A one-dimensional cluster ABCD with contact forces

The real line holds one particle A of mass 1, one particle B of mass 3, one particle C of mass 3 and one particle D of mass 4. H = Σpᵢ²/2mᵢ + Σgᵢⱼδ(xᵢ − xⱼ) over six pairs (ħ = 1), where g(AB) = −2, g(AC) = 0, g(AD) = 0, g(BC) = −1, g(BD) = −2 and g(CD) = −2. Is ABCD stable, and where is the bottom E of its spectrum?

Decimal bounds, including those on the margin of stability, are rounded outwards (lower ones down, upper ones up). Percentages come from the printed bounds.

A pair of reduced mass μ has the cusp exp(−κ|x|), with κ = −μg: κ(AB) = 2 × 3/4 = 3/2, κ(AC) = 0 × 3/4 = 0, κ(AD) = 0 × 4/5 = 0, κ(BC) = 1 × 3/2 = 3/2, κ(BD) = 2 × 12/7 = 24/7 and κ(CD) = 2 × 12/7 = 24/7. So AB is bound at −½ × 3/2 × 2 = −3/2, BC is bound at −½ × 3/2 × 1 = −3/4, BD is bound at −½ × 24/7 × 2 = −24/7 and CD is bound at −½ × 24/7 × 2 = −24/7.

Hall–Post: the internal kinetic energy is the sum of the pairs' relative ones with weights (mᵢ + mⱼ)/11, and each weight divides that pair's energy. That gives E ≥ −(3/2)/(4/11) − (3/4)/(6/11) − (24/7)/(7/11) − (24/7)/(7/11) = −1595/98 ≥ −16.2756.

Barta: E is at least the least Hψ/ψ of any positive ψ. The product ψ of the six cusps cancels every δ, and decays in each gap at the rate a = Σκ of the pairs spanning it. With vᵢ = −∂ᵢ ln ψ/mᵢ, the twelve orderings up to reflection have
ordering | a | v | Hψ/ψ = −Σ½mv² | probability
ABCD | 3/2, 69/14, 48/7 | −3/2, −8/7, −9/14, 12/7 | −939/98 | 0.1474
ABDC | 3/2, 69/14, 69/14 | −3/2, −8/7, 0, 23/14 | −699/98 | 0.2051
ACBD | 3/2, 45/7, 48/7 | −3/2, −23/14, −1/7, 12/7 | −543/49 | 0.1130
ACDB | 3/2, 45/7, 45/7 | −3/2, −23/14, 0, 15/7 | −591/49 | 0.1206
ADBC | 3/2, 117/14, 69/14 | −3/2, −12/7, 8/7, 23/14 | −1275/98 | 0.1210
ADCB | 3/2, 117/14, 45/7 | −3/2, −12/7, 9/14, 15/7 | −711/49 | 0.0927
BACD | 45/7, 69/14, 48/7 | −15/7, 3/2, −9/14, 12/7 | −711/49 | 0.0344
BADC | 45/7, 69/14, 69/14 | −15/7, 3/2, 0, 23/14 | −591/49 | 0.0479
BCAD | 45/7, 117/14, 48/7 | −15/7, −9/14, 3/2, 12/7 | −711/49 | 0.0203
BDAC | 45/7, 45/7, 69/14 | −15/7, 0, 3/2, 23/14 | −591/49 | 0.0367
CABD | 69/14, 45/7, 48/7 | −23/14, −3/2, −1/7, 12/7 | −543/49 | 0.0344
CBAD | 69/14, 117/14, 48/7 | −23/14, −8/7, 3/2, 12/7 | −1275/98 | 0.0265
The least value, in ADCB, BACD and BCAD, proves E ≥ −711/49 ≥ −14.5103. The probabilities go as 1/Πa, and averaging with their unrounded values gives E ≤ −4019/364 ≤ −11.0412.

The v need not be a gradient. Squaring ∂ᵢ + mᵢvᵢ proves E ≥ −max Σ½mv² whenever the separation speeds of two neighbours, before and after their exchange, add up to at least −2g: 4 for AB, 0 for AC, 0 for AD, 2 for BC, 4 for BD and 4 for CD. The optimum rounds to this, with v reversed and negated in mirror images.
ordering | v | Σ½mv²
ABCD | −2.12, −1.25, −0.44, 1.79 | 11.28955
ABDC | −2.2, −1.45, 0.17, 1.94 | 11.27695
ACBD | −1.57, −1.52, −0.33, 1.79 | 11.2696
ACDB | −1.46, −1.67, 0.12, 2 | 11.27795
ADBC | −1.53, −1.53, 0.85, 1.7 | 11.271
ADCB | −1.36, −1.53, 0.68, 1.83 | 11.32355
BACD | −1.86, 1.27, −0.62, 1.54 | 11.31565
BADC | −2, 1.25, −0.11, 1.73 | 11.2948
BCAD | −1.9, −0.56, 1.33, 1.5 | 11.26985
BDAC | −2.08, 0.02, 1.38, 1.59 | 11.23475
CABD | −1.6, −1.65, −0.16, 1.74 | 11.29485
CBAD | −1.62, −0.96, 1.55, 1.55 | 11.32525
In ABDC, for instance, AB has 0.75 + 3.25 = 4 with BADC, BD has 1.62 + 2.38 = 4 with ADBC and DC has 1.77 + 2.23 = 4 with ABCD. Hence E ≥ −11.32525.

For an upper bound, let the rate in a gap depend freely on the two groups that it separates: a = 1.7 for A–BCD, 6.2 for B–ACD, 5.2 for C–ABD, 6.9 for D–ABC, 5.5 for AB–CD, 6.5 for AC–BD and 8 for AD–BC.
ordering | probability, rounded to sum to 1 | v | Σ½mv² | contacts Σga
ABCD | 0.1346 | −1.7, −19/15, −7/15, 1.725 | 10.13 | −3.4 − 5.5 − 13.8 = −22.7
ABDC | 0.1786 | −1.7, −19/15, 0.075, 26/15 | 8.370 | −3.4 − 11 − 10.4 = −24.8
ACBD | 0.1139 | −1.7, −1.6, −2/15, 1.725 | 11.26 | −6.5 − 13.8 = −20.3
ACDB | 0.1268 | −1.7, −1.6, 0.075, 31/15 | 11.70 | −13 − 12.4 = −25.4
ADBC | 0.1228 | −1.7, −1.575, 14/15, 26/15 | 12.22 | −16 − 5.2 = −21.2
ADCB | 0.1030 | −1.7, −1.575, 0.6, 31/15 | 13.35 | −16 − 6.2 = −22.2
BACD | 0.0369 | −31/15, 0.7, −7/15, 1.725 | 12.93 | −12.4 − 13.8 = −26.2
BADC | 0.0490 | −31/15, 0.7, 0.075, 26/15 | 11.17 | −12.4 − 10.4 = −22.8
BCAD | 0.0254 | −31/15, −0.6, 1.1, 1.725 | 13.50 | −6.2
BDAC | 0.0415 | −31/15, −0.075, 1.3, 26/15 | 11.77 | −12.4
CABD | 0.0372 | −26/15, −1.3, −2/15, 1.725 | 11.33 | −13 − 13.8 = −26.8
CBAD | 0.0303 | −26/15, −14/15, 1.1, 1.725 | 12.37 | −5.2 − 16 = −21.2
The unrounded entries give E ≤ −11.1512, and sums of 3, 8 and 24 such functions give −11.1706, −11.1959 and −11.2056 (0.73 s).

Against E ≤ −11.2056, relative gaps are 45% for Hall–Post, 29% for Barta and 0.71% for the unrounded v, whose bound is −11.2855 (20 ms). Uncertified, the optimum's multipliers (and the trial state) give probability 0.148 (0.166) to ABDC, 0.136 (0.135) to ACDB and 0.120 (0.128) to ABCD, the trial state's three likeliest orderings, while ⟨δ⟩ is 1.64 (1.60) for AB, 1.15 (1.21) for AC, 1.22 (1.28) for AD, 3.00 (3.03) for BC, 4.09 (4.05) for BD and 4.05 (4.04) for CD.

The same bound on the fragments gives thresholds of at least −9.5816 for A + BCD, at least −5.0911 for C + ABD, −69/14 for AB + CD, at least −3.4286 for B + ACD, −24/7 for AC + BD, at least −2.3172 for D + ABC and −3/4 for AD + BC. So ABCD is stable, by at least 1.6240, or about 14% of |E|.